A four-state model of the π population of N1 in azete, bounded by hand

Azete, C₃H₃N, is the planar ring N–CH–CH–CH, numbered 1 to 4 in that order. The ring atoms lie on a circle in the yz plane, with z pointing from its centre to N1 and numbers increasing from +z towards +y, and outside bonds are radial. It has N1–C2 = 1.28, C2–C3 = 1.55, C3–C4 = 1.34, C4–N1 = 1.55 and C–H = 1.09 Å. Take the Coulomb Hamiltonian Ĥ of 4 π electrons (24 more are frozen) in 4 orbitals: π₁² π₂² of Hartree–Fock (RHF) in cc-pVDZ, and the 2 virtual π combinations closest to the STO-3G space. A is the π population of N1, the number of electrons in its atomic orbital. Atomic orbitals are the valence STO-3G functions, projected on the active orbitals and Löwdin-orthogonalized.

Keep only the RHF determinant Φ and the normalized parts π₁ π₂ → π₃ π₄ of ĤΦ, π₂ → π₃ of AΦ and π₂² → π₃² of ĤΦ. In that order, rounding defines a finite model. With rows separated by semicolons, the energy above Φ's, in 0.01 Eh, is
H = [0, 15, 0, 6; 15, 101, −4, −18; 0, −4, 23, −2; 6, −18, −2, 38],
and A = 1.1551 + 0.01B, with
B = [0, 0, 32, 0; 0, −16, 8, 0; 32, 8, −3, 32; 0, 0, 32, −5].
Enclose ⟨B⟩ in the lowest eigenvector ψ of H, whose eigenvalue is E₀. Bounds are rounded outwards.

The bounds on s² and 2sΔ, and the second proof's energy U, are rounded up before they are used. Widths and the percentage come from the printed numbers.

Without its first row and column, H has Gershgorin discs that start at 101 − 4 − 18 = 79, 23 − 4 − 2 = 17 and 38 − 18 − 2 = 18. By interlacing, its second eigenvalue is at least β = 17. The discs of B give −75 ≤ B ≤ 69. A trial vector with mean energy U and variance σ² is within an angle of ψ whose sine s obeys s² ≤ σ²/(σ² + (β − U)²). If B has mean b and variance Δ² in it, splitting ψ along and across it gives b − 2sΔ − s²(b + 75) ≤ ⟨B⟩ ≤ b + 2sΔ + s²(69 − b).

Φ itself has U = b = 0, σ² = 15² + 6² = 261 and Δ² = 32² = 1024. So s² ≤ 261/(261 + 17²) ≈ 0.475, 2sΔ ≤ 44.2, and ⟨B⟩ lies in [−80, 77].

First-order perturbation theory gives (1, −15/101, 0/23, −6/38), and 20 times that rounds to v = (20, −3, 0, −3). Then v·v = 418, Hv = (−63, 51, 18, 60) and Bv = (0, 48, 520, 15), so U = −1593/418 ≈ −3.8110, σ² = 10494/418 − U² ≈ 10.582, b = −189/418 ≈ −0.452 and Δ² = 272929/418 − b² ≈ 652.7. So s² ≤ 10.582/(10.582 + 20.811²) ≈ 0.0239, 2sΔ ≤ 7.90, and ⟨B⟩ lies in [−11, 10].

Correcting each entry but the first by its residual over H_ii − U gives (20, −3 − 39.6/104.8, −18/26.8, −3 − 48.6/41.8), and 5 times that rounds to v = (100, −17, −3, −21). Then v·v = 10739, Hv = (−381, 173, 41, 114) and Bv = (−96, 248, 2401, 9), so U = −43558/10739 ≈ −4.05606, σ² = 189767/10739 − U² ≈ 1.2192, b = −21208/10739 ≈ −1.975 and Δ² = 5835602/10739 − b² ≈ 539.5. So s² ≤ 1.2192/(1.2192 + 21.056²) ≈ 0.00275, 2sΔ ≤ 2.44, and ⟨B⟩ lies in [−4.7, 0.7].

A second proof needs no gap. If H + λB − L is positive, its mean in ψ gives λ⟨B⟩ ≥ L − E₀ ≥ L − U, with U = −4.056 from the last v. Each L is just under the lowest eigenvalue of H + λB, found numerically, at the best of 12 round λ of each sign. For λ = 0.05 and L = −4.253 that matrix is [4.253, 15, 1.6, 6; 15, 104.453, −3.6, −18; 1.6, −3.6, 27.103, −0.4; 6, −18, −0.4, 42.003]. Eliminating from the last row up, exactly but shown rounded, leaves [3.3959, 17.5712, 1.6571; 17.5712, 96.7393, −3.7714; 1.6571, −3.7714, 27.0992], then [3.2946, 17.8019; 17.8019, 96.2144], and finally 3.2946 − 17.8019²/96.2144 ≈ 0.0008. All pivots are positive, so ⟨B⟩ ≥ (−4.253 + 4.056)/0.05 = −3.94.

For λ = −0.05 and L = −3.994 that matrix is [3.994, 15, −1.6, 6; 15, 105.794, −4.4, −18; −1.6, −4.4, 27.144, −3.6; 6, −18, −3.6, 42.244]. Eliminating from the last row up, exactly but shown rounded, leaves [3.1418, 17.5566, −1.0887; 17.5566, 98.1243, −5.9339; −1.0887, −5.9339, 26.8372], then [3.0976, 17.3159; 17.3159, 96.8122], and finally 3.0976 − 17.3159²/96.8122 ≈ 0.0005. All pivots are positive, so ⟨B⟩ ≤ (−3.994 + 4.056)/(−0.05) = −1.24.

The second proof's interval is 2.0 times narrower than the first proof's best. Together they put ⟨B⟩ in [−3.94, −1.24], and this model's ⟨A⟩ in [1.1157, 1.1427]. Diagonalization (uncertified) gives E₀ = −4.075, a second eigenvalue of 22.4 against β = 17, and ⟨B⟩ = −2.600, of whose size the width is 104%. With all ¹A′ states of these orbitals, ⟨A⟩ would be 1.101; the bounds cover neither the truncation nor the rounding.